A band-filling lower bound for the Hubbard model on the maple-leaf lattice at n = 1

Spin-½ electrons move on an infinite two-dimensional lattice with sites A, B, C, D, E and F in each cell. Each cell's bonds, with the far end's cell offset in brackets, are of three types:
  α: A–B, A–F, B–C, C–D, D–E, E–F
  β: A–D(1,0), B–E(0,1), F–C(1,−1)
  γ: A–E(1,0), B–D(1,0), B–F(0,1), C–E(0,1), A–C(1,−1), F–D(1,−1)
Each site has five bonds.

  H = −Σ_bonds t T_ij + Σ_sites U d_i,

with T_ij = Σ_σ (c†_iσ c_jσ + h.c.), n_i = n_i↑ + n_i↓ and d_i = n_i↑ n_i↓. Here t = 1 and U = 8. There is n = 1 electron per site, and e is the ground-state energy per site. How well does Pauli's principle for the Hubbard operators bound e?

Bounds are rounded outwards (lower ones down, upper ones up). Gaps and percentages come from the printed numbers.

All sites are equivalent, so a ground state averaged over lattice symmetries and spin rotations has ⟨n_iσ⟩ = 1/2. Split c_σ into ξ_σ = c_σ(1 − n_−σ) and η_σ = c_σ n_−σ. Their mean anticommutators are 1/2 and 1/2, with no cross term. On a site Σ_σ η†η = 2d and ξ†η = 0, so for any μ and λ, H − μN is a quadratic form in (ξ, η). Each level ε of the hopping matrix gives it the block [[ε − μ, ε − λ], [ε − λ, ε − μ + 4]]. Since 0 ≤ A†A ≤ {A, A†} for any sum A of these operators, the matching block of occupations lies between 0 and diag(1/2, 1/2). Its least energy f is the sum of the negative eigenvalues of that diagonal matrix times the form's block. They solve E² − τE + D = 0, with τ the product's trace and D its determinant. With both spins,
  e ≥ μ + 2 avg f(ε),
where avg is the mean over the levels.

At wave vector k the levels solve ε⁶ − 15ε⁴ + (16 + 8 cos k₁ + 8 cos k₂ + 8 cos(k₁ − k₂))ε³ + (27 − 24 cos k₁ − 24 cos k₂ − 24 cos(k₁ − k₂))ε² − (24 − 12 cos k₁ − 12 cos k₂ − 4 cos(k₁ + k₂) − 12 cos(k₁ − k₂) − 4 cos(2k₁ − k₂) − 4 cos(k₁ − 2k₂))ε − 11 + 8 cos k₁ + 8 cos k₂ + 2 cos 2k₁ − 8 cos(k₁ + k₂) + 8 cos(k₁ − k₂) + 2 cos 2k₂ − 8 cos(2k₁ − k₂) − 8 cos(k₁ − 2k₂) + 2 cos(2k₁ − 2k₂) = 0. Let w sum the products of t over the walks of j steps from A to each site. By j:
    1: 1 on B, F, C(1,−1), D(1,0), E(1,0). Σw² = 5.
    2: 5 on A; 2 on F(0,1), B(1,−1), C(1,−1), D(1,−1), D(1,0), E(1,0); 1 on B(0,−1), B, C, E, F, E(0,1), C(1,0), F(1,0). Σw² = 57.
    3: 12 on C(1,−1), E(1,0); 11 on 3 sites; 8 on A; 5 on F(0,1), B(1,−1); 4 on 5 sites; 3 on 3 sites; 2 on 7 sites; 1 on 7 sites. Σw² = 907.
    4: 57 on A; 40 on 3 sites; 33 on F(0,1), B(1,−1); 32 on D(1,−1); 30 on B, F; 22 on B(0,−1), F(1,0); 21 on E(0,1), C(1,0); 20 on C, E; 12 on D(2,−1); 10 on A(0,−1), A(0,1); 8 on 4 sites; 7 on C(0,−1), E(1,−1); 6 on 6 sites; 5 on C(1,−2), E(2,−1); 4 on 3 sites; 3 on 4 sites; 2 on 6 sites; 1 on 4 sites. Σw² = 16777.
    5: 192 on C(1,−1), E(1,0); 181 on D(1,0); 180 on A; 171 on B, F; 122 on F(0,1), B(1,−1); 109 on D(1,−1); 99 on B(0,−1), F(1,0); 97 on E(0,1), C(1,0); 76 on D(2,−1); 71 on C, E; 69 on A(0,−1), A(0,1); 56 on 3 sites; 53 on C(0,−1), E(1,−1); 43 on E(1,1), C(2,−1); 40 on A(−1,0), A(1,0); 39 on F(−1,1), B(1,0); 34 on D(0,1); 22 on C(1,−2), E(2,−1); 21 on D(1,1); 19 on B(−1,0), F(1,−1); 17 on C(2,−2), E(2,0); 16 on 3 sites; 15 on 4 sites; 10 on 5 sites; 8 on D(1,−2), D(2,−2); 7 on F(0,2), B(2,−2); 5 on 4 sites; 4 on 4 sites; 3 on 4 sites; 2 on 4 sites; 1 on 4 sites. Σw² = 334265.
The moment M_j = avg ε^j is (−1)^j w at the start, and M_2j = Σw². These and longer walks give M_1 = 0, M_2 = 5, M_3 = −8, M_4 = 57, M_5 = −180, M_6 = 907, M_7 = −3612 and M_8 = 16777.

A site's |t| add up to 5, so x = ε/5 lies in [−1, 1], and any polynomial p(x) ≤ f there gives a bound. It suffices that p ≤ 0, p ≤ τ and p² − τp + D ≥ 0, which exact root isolation confirms. The mean of x^j is M_j/5^j.
  μ = 2.5, λ = 0: τ = ε − 0.5, D = −0.25ε − 0.9375, p = −2.083x² + 2.5x − 1.334, and 2.5 + 2(−1.334 − 2.083 × 0.2) gives e ≥ −1.0012.
  μ = 2.2, λ = 0.3: τ = ε − 0.2, D = 0.05ε − 1.0125, p = 0.505x⁴ − 0.459x³ − 2.413x² + 2.837x − 1.147, and 2.2 + 2(−1.147 − 2.413 × 0.2 − 0.459 × (−0.064) + 0.505 × 0.0912) gives e ≥ −0.9084.
  μ = 2.2, λ = 0.3: τ = ε − 0.2, D = 0.05ε − 1.0125, p = −0.933x⁶ + 0.229x⁵ + 2.044x⁴ − 0.41x³ − 2.832x² + 2.836x − 1.119, and 2.2 + 2(−1.119 − 2.832 × 0.2 − 0.41 × (−0.064) + 2.044 × 0.0912 + 0.229 × (−0.0576) − 0.933 × 0.058048) gives e ≥ −0.8802.
For the last, with each entry rounded from its exact value:
ε | τ | D | roots | f | p
−5 | −5.200 | −1.263 | −5.432, 0.232 | −5.432 | −5.495
−3.75 | −3.950 | −1.200 | −4.233, 0.283 | −4.233 | −4.240
−2.5 | −2.700 | −1.138 | −3.070, 0.370 | −3.070 | −3.088
−1.25 | −1.450 | −1.075 | −1.990, 0.540 | −1.990 | −1.991
0 | −0.200 | −1.013 | −1.111, 0.911 | −1.111 | −1.119
1.25 | 1.050 | −0.950 | −0.582, 1.632 | −0.582 | −0.585
2.5 | 2.300 | −0.888 | −0.337, 2.637 | −0.337 | −0.340
3.75 | 3.550 | −0.825 | −0.219, 3.769 | −0.219 | −0.223
5 | 4.800 | −0.763 | −0.154, 4.954 | −0.154 | −0.185

Upper bounds come from trial states. Uncorrelated sites, filled at random so as to minimize just the on-site terms, have energy 0. A Hartree–Fock state in a doubled cell (local spins up to 0.45, hardly any net spin) gives e ≤ −0.4437. Separate strips holding 13/15 of the bonds, in matrix-product states of bond dimension 120, give e ≤ −0.4587. A gap is the distance from a lower bound to −0.4587, relative to the energy 0.4587 gained over the uncorrelated sites.

Higher degrees use longer walks:
highest degree allowed | μ | λ | lower bound | gap | seconds
2 | 2.5 | 0 | −1.0012 | 118% | 0.3
4 | 2.2 | 0.3 | −0.9084 | 98% | 0.3
6 | 2.2 | 0.3 | −0.8802 | 92% | 0.4
8 | 2.24 | 0.34 | −0.8698 | 90% | 0.4
12 | 1.72 | 0.33 | −0.8689 | 89% | 0.8
16 | 1.89 | 0.34 | −0.8689 | 89% | 2
24 | 2.18 | 0.34 | −0.8688 | 89% | 2

Bounding the two parts of H separately gives −1.8436 for the free band (at degree 24) and 0 for the on-site term, a gap of 302%. The table's last row closes 70% of that. With λ = μ, so that no multiple of ξ†η = 0 is added to H − μ Σ c†c, degree 24 gives −1.2233 in place of −0.8688.

Anderson's bound instead spreads one cell of H − μN over equivalent terms of an operator h on the sites A00 B00 C00 E01 F01 D10, numbered from 1, and takes its lowest level over all particle numbers. Sites are named by position, so B10 is site B of cell (1,0). The best weights, at μ = 4.22, round to
  h = −2.1 T_12 − 2.72 T_23 − 1.18 T_45 − 0.25 T_16 − 2.75 T_24 − 2.7 T_25 − 1.78 T_26 − 1.02 T_34 − 0.5 T_56 + 2.91 d_1 + 26.07 d_2 + 5.09 d_3 + 6.45 d_4 + 5.32 d_5 + 2.16 d_6 − 1.17 n_1 − 13.55 n_2 − 2.66 n_3 − 3.71 n_4 − 3.17 n_5 − 1.06 n_6.
With 0, 1, 2, … electrons the lowest levels are about 0.00, −16.06, −24.12, −26.65, −28.73, −30.06, −30.299, −29.78, −28.28, −26.05, −22.24, −17.32, −2.64. The proved minimum gives e ≥ [−30.2990 + 4.22 × 6]/6 ≥ −0.8299. A separate certificate, not shown, has less rounded coefficients, and its own minimum over all particle numbers gives −0.8298.
Below, U varies, and new upper bounds are from mean-field states.
U | separate parts | degree 24 | cluster | upper bound
2 | −1.8436 | −1.4485 | −1.7795 | −1.3365
4 | −1.8436 | −1.1917 | −1.3927 | −0.8462
8 | −1.8436 | −0.8688 | −0.8298 | −0.4587
16 | −1.8436 | −0.5447 | −0.3938 | −0.2293
32 | −1.8436 | −0.2999 | −0.1841 | −0.1152
The cluster beats the degree-24 bound at U = 8, 16 and 32.

Result: −0.8298 ≤ e ≤ −0.4587, a gap of 81%. The lower bound comes from the separate certificate for the cluster. The best mean-field energy found, −0.4437, is too high by 0.0150 to 0.3861.